Two fermions and an impurity in a one-dimensional trap

Two identical fermions A of mass 2 and an atom B of mass 3 move on a continuous line, each in a harmonic trap with ħ = ω = 1. Pairs repel by gδ(x − x′), with g(AB) = 5. E is the third level of odd parity of the internal motion, without the centre of mass's ½.

Bounds are rounded outwards (lower ones down, upper ones up). Gaps come from the printed numbers.

In mass-scaled coordinates this is a plane oscillator, where a pair of reduced mass μ makes a δ line of strength γ = g√μ: 5√(6/5) = 5.4772 for AB. Each ordering fills a wedge of angle φ, with cos²φ = 1 × (6/5)/2² = 3/10 (56.789°) for AAB and cos²φ = (6/5) × (6/5)/3² = 4/25 (66.422°) for ABA. Free levels are 2, 4, 4, 6, 6, 6, 8, 8, …, and hard cores on all three pairs give 3 + 180°/66.422° in ABA, so 4 ≤ E ≤ 5.710.

In the free states with (2, 1) and (0, 3) quanta along and across AA, √π V = 2 × 5.4772 × [[77/400, 0.2728], [0.2728, 7/16]] ≈ [[2.109, 2.988], [2.988, 4.793]], with eigenvalues 0.175 and 6.727, so first order estimates 4 + 6.727/√π = 7.795, beyond even the hard-core value.

Weinstein weakens each line by letting it act on only n Hermite modes. With G their free resolvent, each negative eigenvalue of 1/γ + G(ε) is a level lifted above ε. Take ε = 4.5 and the mode x exp(−x²/2), which leaves 3 for the motion across. On one line G = Γ(−1.25)/2Γ(−0.75) = −0.4056. Between lines whose directions differ by θ, √π G = Σⱼ C(2j, j) 4⁻ʲ cos²ʲ⁻¹θ (cos²θ − 2j sin²θ)/(2j + 2 − ε):
AB and the other AB, θ = 180° − 66.422°: −√(4/25) × [−1/2.5 + (19/25)/0.5 − (24/125)/1.5 − (122/3125)/3.5 − 0.00735/5.5 + …], so the whole series gives G = −0.2210.
On the normalized difference of the AB modes, 1/γ + G = 0.1826 − 0.4056 + 0.2210 ≈ −0.0020. Of three free levels under 4.5, two can stay, so E ≥ 4.5. At 4.55, 0.030 lifts zero of three, too few.

Rayleigh–Ritz with polynomials in each wedge's polar coordinates gives upper bounds. Gaps are relative to the shift from 4, about 1.30.
n | trial functions | lower | upper | gap | time
1 | hard cores | 4.50 | 5.71 | 93% | 40 ms
2 | hard cores | 5.21 | 5.71 | 38% | 40 ms
4 | 40 | 5.3016 | 5.3051 | 0.27% | 50 ms
8 | 84 | 5.30446 | 5.30477 | 0.024% | 50 ms
16 | 180 | 5.304728 | 5.304770 | 0.0032% | 90 ms
32 | 288 | 5.3047631 | 5.3047692 | 0.00047% | 0.20 s
So 5.3047631 ≤ E ≤ 5.3047692.

The same methods enclose the other low levels of this symmetry.
level | free | bounds (lower at n = 8) | all cores hard
lowest | 2 | [3.370948, 3.371021] | 1 + 180°/66.422° ≈ 3.710 in ABA
second | 4 | [4.070709, 4.070713] | 1 + 180°/56.789° ≈ 4.170 in AAB
fourth | 6 | [6.063009, 6.063025] | 3 + 180°/56.789° ≈ 6.170 in AAB
fifth | 6 | [7.078927, 7.078933] | 1 + 360°/56.789° ≈ 7.339 in AAB
sixth | 6 | [7.25025, 7.25109] | 5 + 180°/66.422° ≈ 7.710 in ABA

Scaling all couplings:
g(AB) | lower at n = 16 | upper
0.5 | 4.3245988 | 4.3245998
2.5 | 4.997012 | 4.997035
10 | 5.506337 | 5.506385
50 | 5.672107 | 5.672153